Nucleation of superconductivity in a film in a stepped magnetic field

The linearized Ginzburg–Landau operator H = −∂²/∂x² + (−i∂/∂y − A(x))² acts in the continuum strip, with ∂ψ/∂x = 0 at x = 0 and ∂ψ/∂x = 0 at x = 1.5. The field B = A′ is 2 for 0 < x < 1 and 0.5 for 1 < x < 1.5, and A(0) = 0. Enclose E, the bottom of the spectrum.

Bounds are rounded outwards (lower ones down, upper ones up), and the least values of G and the parabolas' minima are rounded down. Gaps come from the printed numbers.

Here A = 2x and ½x + 1.5 in turn. For ψ = e^(iky)f(x), the potential for f is (A − k)², with lowest level E(k).

From above, take f = 55 + 12x − 4x² on 0 < x < 1.5.
x | ∫f² | ∫f′² | ∫Af² | ∫A²f²
0 to 1 | 53483/15 | 208/3 | 55859/15 | 531476/105
1 to 1.5 | 60803/30 | 8/3 | 1033969/240 | ≈9168.28
The best k is ⟨A⟩ ≈ 1.43629, with energy 0.0129 + 2.5446 − 2.0629, so E ≤ 0.495.

At k = 1.4, for any continuous F, expanding ∫(f′ + Ff)² ≥ 0 bounds E(k) by the least of G = F′ − F² + (A − 1.4)².
x | F | G | least
0 to 0.25 | −0.52x | 1.44 − 5.6x + 3.7296x² | 0.273
0.25 to 0.5 | −0.16 + 0.12x | 2.0544 − 5.5616x + 3.9856x² | 0.270
0.5 to 0.75 | −0.24 + 0.28x | 2.1824 − 5.4656x + 3.9216x² | 0.278
0.75 to 1 | −0.21 + 0.24x | 2.1559 − 5.4992x + 3.9424x² | 0.249
1 to 1.25 | 0.11 − 0.08x | −0.0821 + 0.1176x + 0.2436x² | 0.279
1.25 to 1.5 | 0.36 − 0.28x | −0.3996 + 0.3016x + 0.1716x² | 0.245
The boundary terms have the right sign, as F(0) = 0 ≥ 0 and F(1.5) = −0.06 ≤ 0, so E(1.4) ≥ 0.245, against an uncertified estimate of 0.492.

A ranges from 0 to 2.25, and beyond those k the potential only rises. In between, E(k) − k² is a minimum of functions linear in k, so it's concave and lies above its chords. Fine step potentials bound E(k) at each node:
k | E(k) ≥ | parabola below E back to the last node (rounded) | its minimum
0 | 1.750 | – | –
1 | 0.606 | k² − 2.1440k + 1.7500 | 0.606 at 1
1.3 | 0.502 | k² − 2.6467k + 2.2527 | 0.502 at 1.3
1.45 | 0.490 | k² − 2.8300k + 2.4910 | 0.488 at 1.42
1.6 | 0.505 | k² − 2.9500k + 2.6650 | 0.489 at 1.48
2.25 | 0.913 | k² − 3.2223k + 3.1007 | 0.504 at 1.61
The weakest stretch, 1.3 to 1.45, gives E ≥ 0.488.

Finite elements at k = 1.443 give E ≤ 0.49072. Adding nodes where the bound is weakest, with each E(k) bounded to five places:
nodes | weakest k | lower | gap/max abs(B) | seconds
2 | 1.31 | 0.03 | 0.23 | 0.03
4 | 1.13 | 0.473 | 0.0089 | 0.05
7 | 1.47 | 0.49003 | 3.5e-4 | 0.07
8 | 1.44 | 0.49053 | 9.5e-5 | 0.08
With 8 nodes, the parabolas stay above the unrounded upper bound outside [1.42, 1.48], so any minimizing k lies there.

At k = 1.443, ⟨x⟩ ≈ 0.79, ⟨(A − k)²⟩ ≈ 0.473 and E″ ≈ 1.2, and the regions hold 0.6397 and 0.3603 of the state (uncertified). The commutator bound H ≥ B ≥ 0.5 is false here, as it omits a boundary term.